Jaynes–Cummings–Hubbard model on the honeycomb lattice at filling 2

Each site of the infinite honeycomb lattice holds any number of photons a, and one two-level atom with lowering operator σ, so that n = a†a + σ†σ counts excitations. A site has 3 neighbours.
H = −Σ_⟨ij⟩ K_ij + Σ u_i, with K_ij = a_i†a_j + h.c. and u = −60(a†σ + σ†a).
Bound e, the lowest energy per site at mean density ⟨n⟩ = 2.

Bounds and percentage ranges are rounded outwards (lower ends down, upper ends up), and the tail's coefficients down. Gaps and other percentages come from the printed numbers.

Anderson's bound writes H as a sum of overlapping cluster Hamiltonians h, each at least its lowest level. A chemical potential handles the density: replacing u by v = u + 24n shifts e by 48. Each h conserves N = Σ n, so small N can be diagonalized (levels at or near the minimum are rounded down, to certified floors). For the tail of large N, h is bounded by a sum of one-site floors, since ±K_ij ≤ n_i + n_j, and a tangent to the lower polariton, −60√n, gives u ≥ −247/4 − (3600/247)n.
A bond has h = −K₁₂ + (1/3)(v₁ + v₂). For N = 0…6 the lowest levels are 0, −12.506, −24.124, −25.827, −26.4963, −26.236, −25.329. For whole n the floor is (529/247)n − 247/12 ≥ 2.1n − 247/12 on each end, so h ≥ 2.1N − 247/6, which is at least −26.4667 from N = 7 on. So e ≥ −48 + 3/2 × (−26.4963) ≥ −87.745.

For the star of bonds around a site, let h be 0.61u + 14.7n at the centre, plus the mean of 0.39u + 9.4n − 1.5K over its 3 neighbours. For N = 0…11 the lowest levels are 0, −21.917, −26.72, −31.437, −36.062, −37.585, −38.38, −38.865, −39.0934, −39.086, −38.884, −38.521, and none is below −38.021 from there to N = 31. For whole n the floor is 4.3093n − 37.6675 ≥ 0.73n − 37.6675 on the centre and (421/570)n − 8.0275 ≥ 0.73n − 8.0275 on each of 3 tips, so h ≥ 0.73N − 61.75, which is at least −38.39 from N = 32 on. The stars add up to H with u replaced by u + 24.1n, so e ≥ −48.2 − 39.0934 ≥ −87.294.

Trial states bound e from above. The best Gutzwiller product of one-site states that was found has probabilities P(0), P(1), … ≈ 0.001, 0.238, 0.548, 0.189, 0.023, 0.001, <0.001, … with |⟨a⟩| = 1.09 and |⟨σ⟩| = 0.39. From its unrounded amplitudes, on-site energy −83.3568 and hopping −3.556 give e ≤ −86.912. Products of clusters of 2 sites, holding 1/3 of the bonds, give −86.948. Those of 3 sites, holding 4/9 of the bonds, give −86.962.

In the table, a cluster's bonds first have equal weights within a class, each with its share of its ends. Then each u, n and bond gets its own weight. The chemical potential is optimized for every entry. Sectors up to the listed N are certified one by one, on symmetric states, which hold the lowest level by Perron–Frobenius. Gaps from the reweighted bounds to −86.962 are relative to T = 3.57, the size of the hopping energy in the cluster product.
clusters | sites | N ≤ | states in the largest sector | e ≥ (equal) | e ≥ (reweighted) | gap | seconds
bonds | 2 | 18 | 37 | −87.745 | −87.745 | 22% | 0.07
pairs of adjacent bonds | 3 | 17 | 596 | −87.450 | −87.433 | 13% | 1
stars | 4 | 30 | 12941 | −87.304 | −87.291 | 9.2% | 7

Once averaged over the lattice's symmetries, a state has the same ⟨n⟩, ⟨u⟩ and ⟨K⟩ throughout each class, and reweighting exploits that. The optimum of the equally weighted stars has these uncertified averages:
part | averages | its best share of the class's u or K
α: 1 site of degree 3 | ⟨n⟩ = 2.00, ⟨u⟩ = −83.47 | 0.61
β: 3 sites of degree 1 | ⟨n⟩ = 2.00, ⟨u⟩ = −83.69 | 0.39
3 bonds α–β | ⟨K⟩ = 2.48 | 1.00
After reweighting, ⟨u⟩ = −83.56 on sites and ⟨K⟩ = 2.49 on bonds. Leaving the weights of n or of u unoptimized gives −87.302 or −87.304. With all weights free, also making equivalent sites agree on every P(n) up to n = 5 gives −87.289. At the reweighted optimum (−87.291) the 4-site cluster has N = 8, and P(n) ≈ 0.001, 0.209, 0.594, 0.182, 0.014, <0.001, … on a site of degree 3, against 0.001, 0.233, 0.556, 0.188, 0.021, 0.001, <0.001, … in the cluster product. Thus −87.289 ≤ e ≤ −86.962, and the Gutzwiller bound is too high by 1.4% to 11% of T.

With the hopping scaled by s, using reweighted pairs of adjacent bonds:
s | e ≥ | Gutzwiller e ≤
1/4 | −85.064 (limited by the tail) | −84.852
1/2 | −85.682 | −85.293
3/4 | −86.513 | −86.053
5/4 | −88.399 | −87.822
3/2 | −89.391 | −88.762
2 | −91.429 | −90.702
As e is concave in s, the true hopping energy at s = 1 is at least (−91.429 + 86.962)/1 = −4.467 and at most (−86.962 + 85.682)/0.5 = −2.56.